Order of two Bloch levels at M in a hexagonal lattice with space group P6/mcc

A particle in the infinite continuum has H = −∇² + V, with

V = −0.4 C₁ + 0.2 C₂
C₁ = cos(2x − y) + cos(x − 2y) + cos(x + y)
C₂ = [cos(3x − 2y) − cos(3x − y) − cos(2x − 3y) + cos(2x + y) + cos(x − 3y) − cos(x + 2y)] cos z

The coordinates are the phases bᵢ·r of the cell's reciprocal basis, so ∇² = ∂x² + ∂x∂y + ∂y² + 1.5∂z², with energies in units of ħ²b₁²/2m. Reciprocal vectors G = (h, j, l) have integer entries, and |G|² = h² + hj + j² + 1.5l².

At Bloch vector k = (1/2, 0, 0), sector A is even under (x, y, z) → (x, y, −z) and (x, x − y, z + π), and odd under (−x, −x + y, z + π). Sector B is even under (−x, −x + y, z + π), (x, y, −z) and (−x, −y, −z). Bound their lowest levels, E_A and E_B, and Δ = E_B − E_A.

Bounds are rounded outwards (lower ones down, upper ones up). Percentages, and bounds on Δ for this V, come from the printed numbers.

Term by term V ≥ −(0.4×3 + 0.2×6) = −2.4, and subdividing the cell proves V ≥ v = −1.21.

Sector A has symmetrized waves of kinetic energy 0.25, 1.75, 2.25, …, of which 19 are needed.

function | kinetic energy t | mean square
f₁ = sin(x/2) | 0.25 | 1/2
f₂ = sin(3x/2 − y) + sin(x/2 + y) | 1.75 | 1
f₃ = sin(3x/2 − y) cos z − sin(x/2 + y) cos z | 3.25 | 1/2
f₄ = sin(3x/2 − 2y) − sin(x/2 − 2y) | 3.25 | 1
f₅ = sin(5x/2 − y) + sin(3x/2 + y) | 4.75 | 1
f₆ = sin(3x/2 − 2y) cos z + sin(x/2 − 2y) cos z | 4.75 | 1/2
f₇ = sin(5x/2) | 6.25 | 1/2
f₈ = sin(5x/2 − y) cos z − sin(3x/2 + y) cos z | 6.25 | 1/2
f₉ = sin(5x/2 − 2y) cos z − sin(x/2 + 2y) cos z | 6.75 | 1/2
f₁₀ = sin(5x/2 − 3y) − sin(x/2 − 3y) | 7.75 | 1
f₁₁ = sin(3x/2 − 3y) cos z | 8.25 | 1/4
f₁₂ = sin(7x/2 − 2y) + sin(3x/2 + 2y) | 9.25 | 1
f₁₃ = sin(5x/2 − 3y) cos z + sin(x/2 − 3y) cos z | 9.25 | 1/2
f₁₄ = sin(7x/2 − 2y) cos z − sin(3x/2 + 2y) cos z | 10.75 | 1/2
f₁₅ = sin(7x/2 − y) cos z − sin(5x/2 + y) cos z | 11.25 | 1/2
f₁₆ = sin(5x/2 − 4y) cos z + sin(3x/2 − 4y) cos z | 13.75 | 1/2
f₁₇ = sin(7x/2 − 4y) cos z + sin(x/2 − 4y) cos z | 15.75 | 1/2
f₁₈ = sin(9x/2 − 2y) cos z − sin(5x/2 + 2y) cos z | 16.75 | 1/2
f₁₉ = sin(9x/2 − 3y) cos z − sin(3x/2 + 3y) cos z | 17.25 | 1/2

C₁f₁ = −(1/2) f₂ + (1/2) f₄ + (1/2) f₅
C₂f₁ = (1/2) f₈ − (1/2) f₉ + f₁₁ − (1/2) f₁₃ + (1/2) f₁₄ − (1/2) f₁₅
Vf₁ = 0.2 f₂ − 0.2 f₄ − 0.2 f₅ + 0.1 f₈ − 0.1 f₉ + 0.2 f₁₁ − 0.1 f₁₃ + 0.1 f₁₄ − 0.1 f₁₅
C₁f₂ = −f₁ + (1/2) f₂ − (1/2) f₄ + f₇ + (1/2) f₁₀ + (1/2) f₁₂
C₂f₂ = −(1/2) f₃ + (1/2) f₆ − (1/2) f₁₃ + (1/2) f₁₅ + (1/2) f₁₆ − (1/2) f₁₇ − (1/2) f₁₈ + (1/2) f₁₉
Vf₂ = 0.4 f₁ − 0.2 f₂ − 0.1 f₃ + 0.2 f₄ + 0.1 f₆ − 0.4 f₇ − 0.2 f₁₀ − 0.2 f₁₂ − 0.1 f₁₃ + 0.1 f₁₅ + 0.1 f₁₆ − 0.1 f₁₇ − 0.1 f₁₈ + 0.1 f₁₉

So f₁ has energy θ = 0.25, and squared couplings (after normalization) w₂ = 0.2²×2 = 0.08, w₄ = 0.2²×2 = 0.08, w₅ = 0.2²×2 = 0.08, w₈ = 0.1² = 0.01, w₉ = 0.1² = 0.01, w₁₁ = 0.2²/2 = 0.02, w₁₃ = 0.1² = 0.01, w₁₄ = 0.1² = 0.01 and w₁₅ = 0.1² = 0.01. Orthogonal to f₁ and f₂, H ≥ t + v ≥ 2.25 − 1.21 = 1.04. So E = 0.105 is a lower bound if the Schur complement of H − E on f₁ and f₂ is nonnegative. Each other function lowers that by at most the product of its couplings over t + v − E, which leaves 1/2 × [[a, b], [b, c]], with
a = 0.145 − 0.08/1.935 − 0.08/3.435 − 0.01/4.935 − 0.01/5.435 − 0.02/6.935 − 0.01/7.935 − 0.01/9.435 − 0.01/9.935 ≥ 0.0702
c = 2.89 − 0.09/1.935 − 0.01/3.435 − 0.16/4.935 − 0.08/6.435 − 0.09/7.935 − 0.01/9.935 − 0.01/12.435 − 0.01/14.435 − 0.01/15.435 − 0.01/15.935 ≥ 2.7806
|b| = |0.4 + 0.08/1.935 − 0.01/7.935 + 0.01/9.935| ≤ 0.4411
As a > 0 and ac ≥ b², E_A ≥ 0.105. From above, f₁ + u f₂ has energy (0.25 + 0.8 u + 3.1 u²)/(1 + 2 u²), and u = −0.15 gives E_A ≤ 0.192.

Sector B starts at t = 0.25, 0.75, 1.75, …, of which 18 are needed.

function | t | mean square
g₁ = cos(x/2) | 0.25 | 1/2
g₂ = cos(3x/2 − y) + cos(x/2 + y) | 1.75 | 1
g₃ = cos(3x/2 − y) cos z − cos(x/2 + y) cos z | 3.25 | 1/2
g₄ = cos(3x/2 − 2y) + cos(x/2 − 2y) | 3.25 | 1
g₅ = cos(5x/2 − y) + cos(3x/2 + y) | 4.75 | 1
g₆ = cos(3x/2 − 2y) cos z − cos(x/2 − 2y) cos z | 4.75 | 1/2
g₇ = cos(5x/2) | 6.25 | 1/2
g₈ = cos(5x/2 − y) cos z − cos(3x/2 + y) cos z | 6.25 | 1/2
g₉ = cos(5x/2 − 2y) cos z − cos(x/2 + 2y) cos z | 6.75 | 1/2
g₁₀ = cos(5x/2 − 3y) + cos(x/2 − 3y) | 7.75 | 1
g₁₁ = cos(7x/2 − 2y) + cos(3x/2 + 2y) | 9.25 | 1
g₁₂ = cos(5x/2 − 3y) cos z − cos(x/2 − 3y) cos z | 9.25 | 1/2
g₁₃ = cos(7x/2 − 2y) cos z − cos(3x/2 + 2y) cos z | 10.75 | 1/2
g₁₄ = cos(7x/2 − y) cos z − cos(5x/2 + y) cos z | 11.25 | 1/2
g₁₅ = cos(5x/2 − 4y) cos z − cos(3x/2 − 4y) cos z | 13.75 | 1/2
g₁₆ = cos(7x/2 − 4y) cos z − cos(x/2 − 4y) cos z | 15.75 | 1/2
g₁₇ = cos(9x/2 − 2y) cos z − cos(5x/2 + 2y) cos z | 16.75 | 1/2
g₁₈ = cos(9x/2 − 3y) cos z − cos(3x/2 + 3y) cos z | 17.25 | 1/2

C₁g₁ = (1/2) g₂ + (1/2) g₄ + (1/2) g₅
C₂g₁ = −(1/2) g₈ + (1/2) g₉ − (1/2) g₁₂ + (1/2) g₁₃ − (1/2) g₁₄
Vg₁ = −0.2 g₂ − 0.2 g₄ − 0.2 g₅ − 0.1 g₈ + 0.1 g₉ − 0.1 g₁₂ + 0.1 g₁₃ − 0.1 g₁₄
C₁g₂ = g₁ + (1/2) g₂ + (1/2) g₄ + g₇ + (1/2) g₁₀ + (1/2) g₁₁
C₂g₂ = (1/2) g₃ + (1/2) g₆ − g₉ + (1/2) g₁₂ + (1/2) g₁₄ + (1/2) g₁₅ − (1/2) g₁₆ − (1/2) g₁₇ + (1/2) g₁₈
Vg₂ = −0.4 g₁ − 0.2 g₂ + 0.1 g₃ − 0.2 g₄ + 0.1 g₆ − 0.4 g₇ − 0.2 g₉ − 0.2 g₁₀ − 0.2 g₁₁ + 0.1 g₁₂ + 0.1 g₁₄ + 0.1 g₁₅ − 0.1 g₁₆ − 0.1 g₁₇ + 0.1 g₁₈

Here θ = 0.25, and w₂ = 0.2²×2 = 0.08, w₄ = 0.2²×2 = 0.08, w₅ = 0.2²×2 = 0.08, w₈ = 0.1² = 0.01, w₉ = 0.1² = 0.01, w₁₂ = 0.1² = 0.01, w₁₃ = 0.1² = 0.01 and w₁₄ = 0.1² = 0.01. Keeping g₁ and g₂, with E = −0.461 below 0.75 − 1.21:
a = 0.711 − 0.08/2.501 − 0.08/4.001 − 0.01/5.501 − 0.01/6.001 − 0.01/8.501 − 0.01/10.001 − 0.01/10.501 ≥ 0.6524
c = 4.022 − 0.09/2.501 − 0.01/4.001 − 0.16/5.501 − 0.04/6.001 − 0.08/7.001 − 0.09/8.501 − 0.01/10.501 − 0.01/13.001 − 0.01/15.001 − 0.01/16.001 − 0.01/16.501 ≥ 3.9221
|b| = |−0.4 − 0.08/2.501 + 0.02/6.001 + 0.01/8.501 + 0.01/10.501| ≤ 0.4266
As a > 0 and ac ≥ b², E_B ≥ −0.461. From above, g₁ + u g₂ has energy (0.25 − 0.8 u + 3.1 u²)/(1 + 2 u²), and u = 0.15 gives E_B ≤ 0.192.

So far −0.653 ≤ Δ ≤ 0.087, which leaves the order open. Now let P project on a sector's n functions of least kinetic energy, listed above or not. Ritz's upper bound ignores the rest. Schur's lower bound keeps the couplings to them, but lowers V to −1.21 among them. Aronszajn's lowers W = V + 1.21 ≥ 0 to WP(PWP)⁻¹PW, and also bounds the second level, which Temple's inequality needs.

sector | n | Ritz (upper) | Schur | Aronszajn | Temple | (upper − best lower)/splitting | time
A | 1 | 0.25 | 0.02 | 0.05 | −0.41 | 6665% | 5 ms
A | 4 | 0.192 | 0.105 | 0.113 | 0.002 | 2633% | 5 ms
A | 9 | 0.139 | 0.128 | 0.128 | 0.087 | 367% | 5 ms
A | 20 | 0.1320 | 0.1295 | 0.1295 | 0.1154 | 83% | 7 ms
A | 44 | 0.129895 | 0.129827 | 0.129827 | 0.129079 | 2.3% | 12 ms
A | 100 | 0.12983193 | 0.12983160 | 0.12983161 | 0.12982479 | 0.011% | 29 ms
A | 224 | 0.12983163 | 0.12983162 | 0.12983161 | 0.12983161 | 0.00033% | 0.1 s
B | 1 | 0.25 | −0.47 | −0.47 | no bound | 2.4×10⁴% | 4 ms
B | 3 | 0.192 | 0.109 | 0.116 | −1.314 | 2533% | 4 ms
B | 8 | 0.1385 | 0.1317 | 0.1318 | −0.0265 | 223% | 4 ms
B | 18 | 0.1354 | 0.1324 | 0.1325 | 0.0456 | 97% | 5 ms
B | 41 | 0.132868 | 0.132829 | 0.132830 | 0.130649 | 1.3% | 10 ms
B | 93 | 0.13283253 | 0.13283227 | 0.13283227 | 0.13280615 | 0.0087% | 25 ms
B | 207 | 0.13283229 | 0.13283228 | 0.13283228 | 0.13283226 | 0.00033% | 0.1 s

Hence 0.00300065 ≤ Δ ≤ 0.00300067, and A is lower. Among all the levels at this k (uncertified), E_A is band 1 and E_B is band 2.

First-order perturbation theory gives Δ = 0, missing the splitting. Second order gives 0.25 − 0.08/1.5 − 0.08/3 − 0.08/4.5 − 0.01/6 − 0.01/6.5 − 0.02/8 − 0.01/9 − 0.01/10.5 − 0.01/11 ≈ 0.14354 for A, which is provably too high, by about 457% of |Δ|. For B it gives 0.25 − 0.08/1.5 − 0.08/3 − 0.08/4.5 − 0.01/6 − 0.01/6.5 − 0.01/9 − 0.01/10.5 − 0.01/11 ≈ 0.14604, which is provably too high, by about 440% of |Δ|.

With λV in place of V, the two unrounded second-order sums predict Δ ≈ 0.0025 λ².

λ | predicted | certified Δ
−1 | 0.00250 | [0.00175, 0.00176]
0.25 | 0.000156 | [0.000167, 0.000168]
0.5 | 0.000625 | [0.000709, 0.000710]
1 | 0.00250 | [0.00300, 0.00301]
2 | 0.0100 | [0.0105, 0.0106]
4 | 0.0400 | [0.0161, 0.0162]